Temple and Lehmann bounds for an ion with a frozen exponential core in the s wave

In the continuum in three dimensions, H = −½∇² + V(r) in atomic units, with V(r) = −2/r − 2(1/r + 3)e^(−6r). Bound the lowest level E with ℓ = 0, using N-term polynomials in r times r e^(−3.5r) or in r² times r e^(−3r²) as reduced radial functions. Errors are relative to the binding energy.

Bounds are rounded outwards (lower ones down, upper ones up), and Temple's parameter ρ is rounded down. Errors and the gap come from the printed numbers.

Temple's bound, E ≥ ⟨H⟩ − σ²/(ρ − ⟨H⟩) with σ² = ⟨H²⟩ − ⟨H⟩², follows from (H − E)(H − ρ) ≥ 0. It needs a ρ above ⟨H⟩ and no higher than the rest of this sector's spectrum. Interval arithmetic shows V ≥ 1.1485 − 0.014112/sinh²(0.56r) − 1.7304 coth(0.56r). That Eckart potential, a constant plus ½[s(s − 1)α²/sinh²(αr) − bα coth(αr)] with α = 0.56, s = 0.9 and b = 6.18, adds ½[−b²/(2n + 2s)² − α²(n + s)²] to that constant for n nodes. It therefore has its second level at 1.1485 + ½[−(6.18/3.8)² − 1.064²] ≈ −0.740, so take ρ = −0.8. For reference, node counting gives −3.86508020 < E < −3.86508019. The tables give the N-term Ritz upper bound, that state's variance and Temple bound, and Lehmann's lower bound. Brackets give errors from the middle of the node count's interval.

For u = r e^(−3.5r), Hu/u = 1.5/r − 6.125 − 2e^(−6r)/r − 6e^(−6r). ⟨1/r⟩ = 7/2 = 3.5, ⟨e^(−6r)/r⟩ = 343/338 ≈ 1.014793 and ⟨e^(−6r)⟩ = 343/2197 ≈ 0.1561220, so ⟨H⟩ ≈ −3.84132. The square is 2.25/r² − 18.375/r + 37.515625 − 6e^(−6r)/r² + 6.5e^(−6r)/r + 73.5e^(−6r) + 4e^(−12r)/r² + 24e^(−12r)/r + 36e^(−12r), so ⟨H²⟩ ≈ 55.12500 − 64.31250 + 37.51563 − 79.15385 + 6.59615 + 11.47497 + 36.10526 + 11.40166 + 1.80026 ≈ 16.5526 and σ² ≈ 1.7969. Temple subtracts 1.7969/3.0413 ≈ 0.5908.
With u normalized and ru added, the matrices of 1, H and H² are S ≈ [[1, 0.428571], [0.428571, 0.244898]], H ≈ [[−3.84132, −1.65341], [−1.65341, −0.495713]] and G ≈ [[16.5526, 10.2532], [10.2532, 12.4829]]. From the unrounded entries, Ritz's equation is λ² + 0.314131λ − 13.5499 ≈ 0. Lehmann's bound, the best Temple bound in the span, is the root below ρ of det(G − ρH − λ(H − ρS)), here λ² − 21.5834λ − 103.209 ≈ 0.
N | Ritz | its σ² | its Temple bound | Lehmann
1 | −3.841 (0.62%) | 1.80 | −4.44 (15%) | −4.44 (15%)
2 | −3.841 (0.62%) | 1.90 | −4.47 (16%) | −4.03 (4.3%)
3 | −3.8639 (0.031%) | 0.146 | −3.912 (1.2%) | −3.8718 (0.17%)
4 | −3.86490 (0.0047%) | 0.0188 | −3.8711 (0.16%) | −3.86560 (0.013%)
6 | −3.86507928 (0.000024%) | 0.000812 | −3.86535 (0.0070%) | −3.865171 (0.0023%)
8 | −3.86507959 (0.000016%) | 0.000644 | −3.86529 (0.0054%) | −3.865111 (0.00080%)
At N = 8 (60 ms), the Ritz state's innermost 1% of probability carries 91% of σ², and its outermost 1% carries under 1%. The node count's ρ = −0.65 would take Lehmann's bound to −3.865106 (0.00067%).

For u = r e^(−3r²), Hu/u = −2/r + 9 − 18r² − 2e^(−6r)/r − 6e^(−6r). ⟨1/r⟩ = 2√6/√π ≈ 2.763953, ⟨r²⟩ = 1/4 = 0.25, ⟨e^(−6r)/r⟩ ≈ 0.5249592 and ⟨e^(−6r)⟩ ≈ 0.1106861, so ⟨H⟩ ≈ −2.74194. The square is 4/r² − 36/r + 81 + 72r − 324r² + 324r⁴ + 8e^(−6r)/r² − 12e^(−6r)/r − 108e^(−6r) + 72r e^(−6r) + 216r²e^(−6r) + 4e^(−12r)/r² + 24e^(−12r)/r + 36e^(−12r), so ⟨H²⟩ ≈ 48.000 − 99.502 + 81.000 + 33.167 − 81.000 + 33.750 + 35.824 − 6.300 − 11.954 + 2.315 + 2.505 + 10.302 + 4.522 + 0.943 ≈ 53.572 and σ² ≈ 46.054. Temple subtracts 46.054/1.9419 ≈ 23.72.
Adding r²u gives S ≈ [[1, 0.25], [0.25, 0.104167]], H ≈ [[−2.74194, −0.680197], [−0.680197, 0.0125714]] and G ≈ [[53.5724, 5.1148], [5.1148, 2.94952]]. From the unrounded entries, Ritz's equation is λ² − 1.60922λ − 11.9313 ≈ 0. Lehmann's is λ² + 8.56406λ − 314.682 ≈ 0.
N | Ritz | its σ² | its Temple bound | Lehmann
1 | −2.74 (29%) | 46.05 | −26.5 (586%) | −26.5 (586%)
2 | −2.74 (29%) | 46.4 | −26.7 (591%) | −22.6 (485%)
3 | −3.30 (15%) | 47.0 | −22.1 (472%) | −15.3 (296%)
4 | −3.328 (14%) | 50.2 | −23.2 (500%) | −14.3 (270%)
6 | −3.515 (9.1%) | 52.9 | −23.0 (495%) | −11.66 (202%)
8 | −3.608 (6.7%) | 54.1 | −22.9 (492%) | −10.21 (164%)
At N = 8 (1.4 s), the Ritz state's innermost 1% of probability carries 81% of σ², and its outermost 1% carries 1%.

With ρ = −0.8, the tables give at best −3.865111 ≤ E ≤ −3.86507959, a gap of 0.00081%.